Ising three-leg ladder, with J₁, J₂, J₃, J₄, J₅ and h

Each cell of an infinite three-leg ladder has spins a, b and c, each ±1. A prime marks a spin of the previous cell. The energy is the sum over cells of w = J₁(ab + bc) + J₂(aa′ + cc′) + J₃bb′ + J₄(ba′ + cb′) + J₅ac − h(a + b + c). Bound the least energy per cell, E₀, over all sequences, for (J₁, J₂, J₃, J₄, J₅, h) = (1, 4, −3, 3, 1, 3), (7, 9, 8, 8, 5, 2) and (2, 2, 1, 2, 1, 2).

A sequence is a walk v → v′ on 8 states, the last cell, and w(x) is the cost of appending x. For any function u, u(v′) − u(v) telescopes, so E₀ ≥ min [w + u(v′) − u(v)] over all steps. Any cycle's mean cost is an upper bound, and the best u reaches the minimum mean cycle.

For (1, 4, −3, 3, 1, 3), no step is cheaper than appending ++− to −++, so E₀ ≥ −8 − 3 − 6 − 1 − 3 = −21. Let fₖ(v) = min [w + fₖ₋₁(v′)], with f₀ = 0, be the least cost of k steps from v.

v | w(+++) | w(++−) | w(+−+) | w(+−−) | w(−++) | w(−+−) | w(−−+) | w(−−−) | f₁ | f₂ | f₃ | f₄
+++ | 5 | −7 | 7 | −1 | −1 | −9 | 5 | 1 | −9 | −26 | −37 | −52
++− | −3 | 1 | −1 | 7 | −9 | −1 | −3 | 9 | −9 | −30 | −39 | −60
+−+ | 5 | 5 | −5 | −1 | −1 | 3 | −7 | 1 | −7 | −22 | −31 | −52
+−− | −3 | 13 | −13 | 7 | −9 | 11 | −15 | 9 | −15 | −30 | −39 | −60
−++ | −9 | −21 | 5 | −3 | 1 | −7 | 19 | 15 | −21 | −30 | −51 | −60
−+− | −17 | −13 | −3 | 5 | −7 | 1 | 11 | 23 | −17 | −28 | −43 | −58
−−+ | −9 | −9 | −7 | −3 | 1 | 5 | 7 | 15 | −9 | −20 | −39 | −50
−−− | −17 | −1 | −15 | 5 | −7 | 13 | −1 | 23 | −17 | −28 | −43 | −58

Cutting the walk into free pieces of k steps gives E₀ ≥ min fₖ/k = −21, −15, −17, −15. Karp's algorithm finds the cycle (++− −++), which gives E₀ ≤ −15, leaving gaps of 16%, 0, 5.3%, 0. Gaps are relative to the full range of the energy per cell, from the minimum to the maximum mean cycle, 38. Take u = min [fₖ + 15k] over k = 0 to 4. Then no excess Δ = w + u(v′) − u(v) + 15 is negative:

v | u | Δ(+++) | Δ(++−) | Δ(+−+) | Δ(+−−) | Δ(−++) | Δ(−+−) | Δ(−−+) | Δ(−−−)
+++ | 0 | 20 | 8 | 22 | 14 | 8 | 4 | 20 | 14
++− | 0 | 12 | 16 | 14 | 22 | 0 | 12 | 12 | 22
+−+ | 0 | 20 | 20 | 10 | 14 | 8 | 16 | 8 | 14
+−− | 0 | 12 | 28 | 2 | 22 | 0 | 24 | 0 | 22
−++ | −6 | 12 | 0 | 26 | 18 | 16 | 12 | 40 | 34
−+− | −2 | 0 | 4 | 14 | 22 | 4 | 16 | 28 | 38
−−+ | 0 | 6 | 6 | 8 | 12 | 10 | 18 | 22 | 28
−−− | −2 | 0 | 16 | 2 | 22 | 4 | 28 | 16 | 38

Δ vanishes along −++ → ++− → −++, which repeats (++− −++), so E₀ = J₃ − 2J₂ − J₅ − h = −15. No other cycle ties. A cheapest fault, …(++− −++) −++ (++− −++)…, pays 16 on −++ → −++. Now vary h ≥ 0 alone. As E₀ is concave, certificates at the crossings and limits (not shown) prove the whole table.

a ground state | E₀ | range
(++− −++) | −12 − h | 0 ≤ h ≤ 13
(+++) | 14 − 3h | h ≥ 13

For (7, 9, 8, 8, 5, 2), no step is cheaper than appending −++ to +−−, so E₀ ≥ −18 − 8 − 5 − 2 = −33.

v | w(+++) | w(++−) | w(+−+) | w(+−−) | w(−++) | w(−+−) | w(−−+) | w(−−−) | f₁ | f₂ | f₃ | f₄
+++ | 55 | 1 | −1 | −27 | 17 | −17 | −11 | −17 | −27 | −60 | −93 | −122
++− | 37 | 19 | −19 | −9 | −1 | 1 | −29 | 1 | −29 | −62 | −91 | −124
+−+ | 23 | 1 | −1 | 5 | −15 | −17 | −11 | 15 | −17 | −48 | −77 | −110
+−− | 5 | 19 | −19 | 23 | −33 | 1 | −29 | 33 | −33 | −66 | −95 | −128
−++ | 21 | −33 | −3 | −29 | 19 | −15 | 23 | 17 | −33 | −62 | −95 | −124
−+− | 3 | −15 | −21 | −11 | 1 | 3 | 5 | 35 | −21 | −44 | −77 | −106
−−+ | −11 | −33 | −3 | 3 | −13 | −15 | 23 | 49 | −33 | −62 | −95 | −124
−−− | −29 | −15 | −21 | 21 | −31 | 3 | 5 | 67 | −31 | −64 | −93 | −126

So E₀ ≥ min fₖ/k = −33, −33, −95/3, −32. Karp's algorithm finds the cycle (++− −−+), which gives E₀ ≤ −31, leaving gaps of 2.0%, 2.0%, 0.68%, 1.0%. Gaps are relative to the full range, 98. Take u = min [fₖ + 31k] over k = 0 to 4. Then no excess Δ = w + u(v′) − u(v) + 31 is negative:

v | u | Δ(+++) | Δ(++−) | Δ(+−+) | Δ(+−−) | Δ(−++) | Δ(−+−) | Δ(−−+) | Δ(−−−)
+++ | 0 | 86 | 32 | 30 | 0 | 46 | 14 | 18 | 12
++− | 0 | 68 | 50 | 12 | 18 | 28 | 32 | 0 | 30
+−+ | 0 | 54 | 32 | 30 | 32 | 14 | 14 | 18 | 44
+−− | −4 | 40 | 54 | 16 | 54 | 0 | 36 | 4 | 66
−++ | −2 | 54 | 0 | 30 | 0 | 50 | 18 | 54 | 48
−+− | 0 | 34 | 16 | 10 | 16 | 30 | 34 | 34 | 64
−−+ | −2 | 22 | 0 | 30 | 32 | 18 | 18 | 54 | 80
−−− | −2 | 4 | 18 | 12 | 50 | 0 | 36 | 36 | 98

Δ vanishes along −−+ → ++− → −−+, which repeats (++− −−+), so E₀ = −2J₂ − J₃ − J₅ = −31. The only other such cycle, (+−− −++), shares no state with it, so there is no residual entropy. Now vary h ≥ 0 alone.

a ground state | E₀ | range
(++− −−+) | −31 | 0 ≤ h ≤ 28/3
(+++ +−− −++ ++− −−+) | (−127 − 3h)/5 | 28/3 ≤ h ≤ 38/3
(++− +−+ −++) | (−61 − 3h)/3 | 38/3 ≤ h ≤ 106/3
(+++ +−+) | 15 − 2h | 106/3 ≤ h ≤ 46
(+++) | 61 − 3h | h ≥ 46

For (2, 2, 1, 2, 1, 2), no step is cheaper than appending ++− to −++, so E₀ ≥ −4 + 1 − 4 − 1 − 2 = −10.

v | w(+++) | w(++−) | w(+−+) | w(+−−) | w(−++) | w(−+−) | w(−−+) | w(−−−) | f₁ | f₂ | f₃ | f₄
+++ | 8 | −2 | −2 | −4 | 2 | −4 | 0 | 2 | −4 | −12 | −22 | −28
++− | 4 | 2 | −6 | 0 | −2 | 0 | −4 | 6 | −6 | −12 | −20 | −26
+−+ | 2 | 0 | −4 | 2 | −4 | −2 | −2 | 8 | −4 | −14 | −20 | −26
+−− | −2 | 4 | −8 | 6 | −8 | 2 | −6 | 12 | −8 | −18 | −24 | −30
−++ | 0 | −10 | −2 | −4 | 2 | −4 | 8 | 10 | −10 | −16 | −22 | −30
−+− | −4 | −6 | −6 | 0 | −2 | 0 | 4 | 14 | −6 | −12 | −20 | −26
−−+ | −6 | −8 | −4 | 2 | −4 | −2 | 6 | 16 | −8 | −14 | −20 | −28
−−− | −10 | −4 | −8 | 6 | −8 | 2 | 2 | 20 | −10 | −18 | −24 | −32

So E₀ ≥ min fₖ/k = −10, −9, −8, −8. Karp's algorithm finds the cycle (++− +−+ −++), which gives E₀ ≤ −20/3, leaving gaps of 13%, 8.8%, 5.0%, 5.0%. Gaps are relative to the full range, 80/3. Take u = min [fₖ + (20/3)k] over k = 0 to 4. Then no excess Δ = w + u(v′) − u(v) + 20/3 is negative:

v | u | Δ(+++) | Δ(++−) | Δ(+−+) | Δ(+−−) | Δ(−++) | Δ(−+−) | Δ(−−+) | Δ(−−−)
+++ | −2 | 44/3 | 20/3 | 6 | 0 | 22/3 | 14/3 | 22/3 | 16/3
++− | 0 | 26/3 | 26/3 | 0 | 2 | 4/3 | 20/3 | 4/3 | 22/3
+−+ | −2/3 | 22/3 | 22/3 | 8/3 | 14/3 | 0 | 16/3 | 4 | 10
+−− | −14/3 | 22/3 | 46/3 | 8/3 | 38/3 | 0 | 40/3 | 4 | 18
−++ | −10/3 | 8 | 0 | 22/3 | 4/3 | 26/3 | 6 | 50/3 | 44/3
−+− | 0 | 2/3 | 2/3 | 0 | 2 | 4/3 | 20/3 | 28/3 | 46/3
−−+ | −4/3 | 0 | 0 | 10/3 | 16/3 | 2/3 | 6 | 38/3 | 56/3
−−− | −16/3 | 0 | 8 | 10/3 | 40/3 | 2/3 | 14 | 38/3 | 80/3

Δ vanishes along −++ → ++− → +−+ → −++, which repeats (++− +−+ −++), so E₀ = (−2J₁ − 2J₂ − J₃ − 2J₄ − J₅ − 3h)/3 = −20/3. No other cycle ties. A cheapest fault, …(++− +−+ −++) ++− −++ (++− +−+ −++)…, pays 4/3 on ++− → −++. Now vary J₄ alone.

a ground state | E₀ | range
(+−+ −+−) | 2J₄ − 8 | J₄ ≤ 1
(++− +−+ −++) | (−16 − 2J₄)/3 | 1 ≤ J₄ ≤ 5/2
(+++ +−− −++ ++− −−+) | (−20 − 6J₄)/5 | 5/2 ≤ J₄ ≤ 10/3
(+++ +−− −−+) | (−4 − 6J₄)/3 | J₄ ≥ 10/3